Ground-state bootstrap of an anharmonic well in a magnetic field

A spinless particle of unit mass and charge moves in ℝ², with ħ = 1, in a uniform field B = 2 across the plane. H = ½(p − A)² + V, with A = ½B(−y, x) and
  V = 2x² + 0.1x⁴ + 0.5y² + y⁴ − 0.25x²y − 0.1x²y².
Bound the ground energy E₀ on both sides.

Bounds, including those on V and trial energies, are rounded outwards (lower ones down, upper ones up). Widths and growth factors come from the printed numbers, and keep two significant digits.

Expanded,
  H = 0.5p_x² + 0.5p_y² − xp_y + yp_x + 0.1x⁴ − 0.1x²y² + y⁴ − 0.25x²y + 2.5x² + y².
Means are averaged over the symmetry x → −x with complex conjugation. The equations of motion are
  i[H, x] = p_x + y
  i[H, y] = p_y − x
  i[H, p_x] = p_y − 0.4x³ + 0.2xy² + 0.5xy − 5x
  i[H, p_y] = −p_x + 0.2x²y − 4y³ + 0.25x² − 2y
and stationarity gives
  O = x: ⟨p_x⟩ + ⟨y⟩ = 0
  O = p_y: −⟨p_x⟩ + 0.2⟨x²y⟩ − 4⟨y³⟩ + 0.25⟨x²⟩ − 2⟨y⟩ = 0
  O = xy: ⟨xp_y⟩ + ⟨yp_x⟩ − ⟨x²⟩ + ⟨y²⟩ = 0
  O = xp_x: ⟨p_x²⟩ + ⟨xp_y⟩ + ⟨yp_x⟩ − 0.4⟨x⁴⟩ + 0.2⟨x²y²⟩ + 0.5⟨x²y⟩ − 5⟨x²⟩ = 0
  O = yp_y: ⟨p_y²⟩ − ⟨xp_y⟩ − ⟨yp_x⟩ + 0.2⟨x²y²⟩ − 4⟨y⁴⟩ + 0.25⟨x²y⟩ − 2⟨y²⟩ = 0
No operator lowers the ground energy, so ⟨O†[H, O]⟩ ≥ 0:
  O = x − iy: −⟨xp_y⟩ + ⟨yp_x⟩ + ⟨x²⟩ + ⟨y²⟩ + 1 ≥ 0
  O = p_x + ip_y: −⟨p_x²⟩ − ⟨p_y²⟩ + 0.4⟨x³p_y⟩ + 0.2⟨x²yp_x⟩ − 0.2⟨xy²p_y⟩ − 4⟨y³p_x⟩ + 0.25⟨x²p_x⟩ − 0.5⟨xyp_y⟩ + 5⟨xp_y⟩ − 2⟨yp_x⟩ + 0.5⟨x²⟩ + 5.9⟨y²⟩ − 0.25⟨y⟩ + 3.5 ≥ 0
  O = p_x − ip_y: ⟨p_x²⟩ + ⟨p_y²⟩ − 0.4⟨x³p_y⟩ − 0.2⟨x²yp_x⟩ + 0.2⟨xy²p_y⟩ + 4⟨y³p_x⟩ − 0.25⟨x²p_x⟩ + 0.5⟨xyp_y⟩ − 5⟨xp_y⟩ + 2⟨yp_x⟩ + 0.5⟨x²⟩ + 5.9⟨y²⟩ − 0.25⟨y⟩ + 3.5 ≥ 0
  O = p_x − ix: −⟨p_x²⟩ + ⟨xp_y⟩ − ⟨yp_x⟩ − 0.4⟨x⁴⟩ + 0.2⟨x²y²⟩ + 0.5⟨x²y⟩ − 4.4⟨x²⟩ − 0.1⟨y²⟩ − 0.25⟨y⟩ + 3 ≥ 0
  O = p_y − iy: −⟨p_y²⟩ + ⟨xp_y⟩ − ⟨yp_x⟩ + 0.2⟨x²y²⟩ − 4⟨y⁴⟩ + 0.25⟨x²y⟩ − 0.1⟨x²⟩ + 4⟨y²⟩ + 1.5 ≥ 0
Products of x and p are Weyl-ordered.

The lowest Landau level and V ≥ −0.001, which a sum of squares proves, give E₀ ≥ 0.999. With mixed moments, H equals 1.88 + v†Gv, where the positive pivots of G's Gaussian elimination show that it is a sum of squares:
  v = (ip_y, p_x, y², x², y, ix, 1), G = [0.5, 0.25, 0.01, −0.075, 0.88, −0.5, 0.004; 0.25, 0.5, 0, 0, 0.5, −1.1, 0; 0.01, 0, 1, −0.05, 0, 0, −0.29; −0.075, 0, −0.05, 0.1, −0.125, −0.01, −0.005; 0.88, 0.5, 0, −0.125, 1.58, −1, 0.01; −0.5, −1.1, 0, −0.01, −1, 2.51, 0; 0.004, 0, −0.29, −0.005, 0.01, 0, 0.1], pivots ≈ 0.50, 0.38, 1.0, 0.083, 0.021, 0.071, 0.012
So E₀ ≥ 1.88.

By themselves, squares O†O with O above weight 2 add nothing, since their leading terms can't cancel. They count in the rows that impose both ⟨O†O⟩ ≥ 0 and ⟨O†[H, O]⟩ ≥ 0. The weights are 1 for x and y and 2 for each momentum. The table has the least and greatest ⟨H⟩ that the constraints allow, for all O up to a weight, from exactly checked semidefinite duals. The width between them is relative to E₀ − min V ≈ 2.05.

constraints | free moments | lower | upper | width | seconds
squares only | 16 | 1.91 | none | — | 0.01
both, weight 2 | 13 | 1.91 | 2.30 | 0.19 | 0.04
both, weight 3 | 27 | 2.05160 | 2.063 | 0.0056 | 0.1
both, weight 4 | 43 | 2.0523923 | 2.052420 | 1.4×10⁻⁵ | 0.4
both, weight 5 | 70 | 2.05239434 | 2.05239435 | 4.9×10⁻⁹ | 2

A trial state with 46 oscillator states a mode gives E₀ ≤ 2.05239435. With constraints left out at weight 3, each bound's distance from the opposite end of the best interval, [2.05239434, 2.05239435], grows by the factor in brackets:

restriction | lower | upper
momenta appear in no product | 2.0492 (×4.0) | 2.29 (×22)
no O above weight 2 mixes variables | 2.0460 (×8.0) | 2.066 (×1.3)
⟨O†[H, O]⟩ ≥ 0 only to weight 2, stationarity kept | 1.91 (×180) | 2.30 (×23)
⟨O†O⟩ only to weight 2 | 1.980 (×91) | 2.30 (×23)

With ⟨H⟩ at most the trial state's energy, the constraints bound other means, beside uncertified values.

mean of | certified at weight 3 | an optimum with squares only
L = xp_y − yp_x | [0.0018, 0.0030] | 0.013
x² + y² | [0.4544, 0.4560] | 0.51
y | [0.0134, 0.0184] | 0.012
x² − y² | [−0.0209, −0.0192] | −0.080
(x² + y²)² | [0.4014, 0.4046] | 0.26

The trial states (x + iy)ᵐ exp(−(x² + y²)/4v) have energies
  m = 0: 0.25/v + 3.5v + 3.2v² ≤ 2.062 at v = 0.23
  m = 1: 0.5/v − 1 + 7v + 9.6v² ≤ 3.275 at v = 0.21
At B = 0, weight 3 and a trial state put the ground energy in [1.8135, 1.8147], so the diamagnetic shift is in [0.23769, 0.23890]. In other fields, at weight 3:

B | E₀ | ⟨xp_y − yp_x⟩
1 | [1.875, 1.890] | [0.0002, 0.0041]
3 | [2.3200, 2.3278] | [0.0016, 0.0085]
4 | [2.6556, 2.6611] | [0.0032, 0.0104]